Three-photon Rabi model with a Stark term and a Kerr term: which of two sectors lies lower

A doublet (σz = ±1, σ₊ = σ₋† = |↑⟩⟨↓|) couples to an untruncated oscillator a. In units of a's quantum,
H = a†a + 0.25σz + 0.25σz a†a + 0.5a†²a² + 0.05(a³ + a†³)(σ₊ + σ₋).
E₁ is the lowest energy among the states that H connects to |0,↓⟩ (no quanta), and E₂ the same for |1,↓⟩. Enclose E₂ − E₁.

Bounds are rounded outwards (lower ones down, upper ones up), and pivots are rounded down. Gaps come from the printed numbers.

First sector. a³σ₊ annihilates |0,↓⟩, and a†³σ₊ and a†³σ₋ alternately generate |0,↓⟩, |3,↑⟩, |6,↓⟩, |9,↑⟩, |12,↓⟩, …. In this chain d(n) = ⟨n|H|n⟩ and β(n) = ⟨n−1|H|n⟩², counting sites from 0.
|6j,↓⟩: d(2j) = 6j − 0.25 − 0.25(6j) + 0.5(6j)(6j−1) = 18j² + 1.5j − 0.25, β(2j) = 0.0025(6j)(6j−1)(6j−2).
|6j+3,↑⟩: d(2j+1) = (6j+3) + 0.25 + 0.25(6j+3) + 0.5(6j+3)(6j+2) = 18j² + 22.5j + 7, β(2j+1) = 0.0025(6j+3)(6j+2)(6j+1).
Thus d = −0.25, 7, 19.25, 47.5, 74.75, 124, 166.25, 236.5, … and β = 0, 0.015, 0.3, 1.26, 3.3, 6.825, 12.24, 19.95, ….

Second sector. a³σ₊ annihilates |1,↓⟩, and a†³σ₊ and a†³σ₋ alternately generate |1,↓⟩, |4,↑⟩, |7,↓⟩, |10,↑⟩, |13,↓⟩, ….
|6j+1,↓⟩: d(2j) = (6j+1) − 0.25 − 0.25(6j+1) + 0.5(6j+1)(6j) = 18j² + 7.5j + 0.5, β(2j) = 0.0025(6j+1)(6j)(6j−1).
|6j+4,↑⟩: d(2j+1) = (6j+4) + 0.25 + 0.25(6j+4) + 0.5(6j+4)(6j+3) = 18j² + 28.5j + 11.25, β(2j+1) = 0.0025(6j+4)(6j+3)(6j+2).
Thus d = 0.5, 11.25, 26, 57.75, 87.5, 140.25, 185, 258.75, … and β = 0, 0.06, 0.525, 1.8, 4.29, 8.4, 14.535, 23.1, ….

In the first sector, ψ = (50, −1) has Σψ² = 2501 and Σdψ² = −625 + 7 = −618, and the links subtract 2(50√0.015) ≥ 12.2, so ⟨H⟩ ≤ (−618 − 12.2)/2501 ≤ −0.251. For any weight q > 0, a link can lower the energy by at most qψ(n)² + (β/q)ψ(n−1)², by a completed square. So H ≥ diag R, with R(n) = d(n) − q(n) − β(n+1)/q(n+1) and q(0) = 0. In the second sector, q(2j) = 0.5(6j+1)(6j) and q(2j+1) = 0.5(6j+4)(6j+3) give
R(2j) = 18j² + 7.5j + 0.5 − 0.5(6j+1)(6j) − 0.005(6j+2) = 4.47j + 0.49,
R(2j+1) = 18j² + 28.5j + 11.25 − 0.5(6j+4)(6j+3) − 0.005(6j+5) = 7.47j + 5.225.
Beyond site 3, R(n) ≥ R(4) = 9.43 ≥ x = 0.493, so there the pivots of H − x, eliminated inwards by p(n) = d(n) − x − β(n+1)/p(n+1), are at least q(n). From q(4) = 78, rounding down:
p(3): 57.257 − 4.29/78 → 57.202
p(2): 25.507 − 1.8/57.202 → 25.475
p(1): 10.757 − 0.525/25.475 → 10.736
p(0): 0.007 − 0.06/10.736 → 0.001
All are positive, so E₂ ≥ 0.493 > −0.251 ≥ E₁.

Conversely, for E₂, ψ = (50, −1) has Σψ² = 2501 and Σdψ² = 1250 + 11.25 = 1261.25, and the links subtract 2(50√0.06) ≥ 24.4, so ⟨H⟩ ≤ (1261.25 − 24.4)/2501 ≤ 0.495. For E₁, q(2j) = 0.5(6j)(6j−1) and q(2j+1) = 0.5(6j+3)(6j+2) give
R(2j) = 18j² + 1.5j − 0.25 − 0.5(6j)(6j−1) − 0.005(6j+1) = 4.47j − 0.255,
R(2j+1) = 18j² + 22.5j + 7 − 0.5(6j+3)(6j+2) − 0.005(6j+4) = 7.47j + 3.98.
Beyond site 3, R(n) ≥ R(4) = 8.685 ≥ x = −0.254, and from q(4) = 66:
p(3): 47.754 − 3.3/66 → 47.704
p(2): 19.504 − 1.26/47.704 → 19.477
p(1): 7.254 − 0.3/19.477 → 7.238
p(0): 0.004 − 0.015/7.238 → 0.001
Hence 0.744 ≤ E₂ − E₁ ≤ 0.495 + 0.254 = 0.749.

With more digits, and the two gaps' sum relative to the splitting of about 0.746:
last site kept | E₁ | E₂ | both gaps/splitting | decided | time
1 | [−0.2520741, −0.2520683] | [0.494408, 0.494422] | 2.7e-5 | yes | 10 ms
2 | [−0.2520727789, −0.2520727708] | [0.494410791, 0.494410809] | 3.5e-8 | yes | 10 ms
3 | [−0.2520727769, −0.2520727768] | [0.4944107953, 0.4944107955] | 4.0e-10 | yes | 10 ms
So 0.7464835721 ≤ E₂ − E₁ ≤ 0.7464835724 from the last row, against 0.75 without the coupling. The last row's upper states have ⟨a†a⟩ ≈ 8.60e-4 and ⟨σz⟩ ≈ −0.999, against ⟨a†a⟩ ≈ 1.00 and ⟨σz⟩ ≈ −0.999 (uncertified).

With the couplings scaled by λ:
λ | E₂ − E₁
0.25 | [0.749, 0.750]
0.5 | [0.749, 0.750]
0.75 | [0.748, 0.749]
1 | [0.746, 0.747]
1.25 | [0.744, 0.745]
1.5 | [0.742, 0.743]
2 | [0.735, 0.736]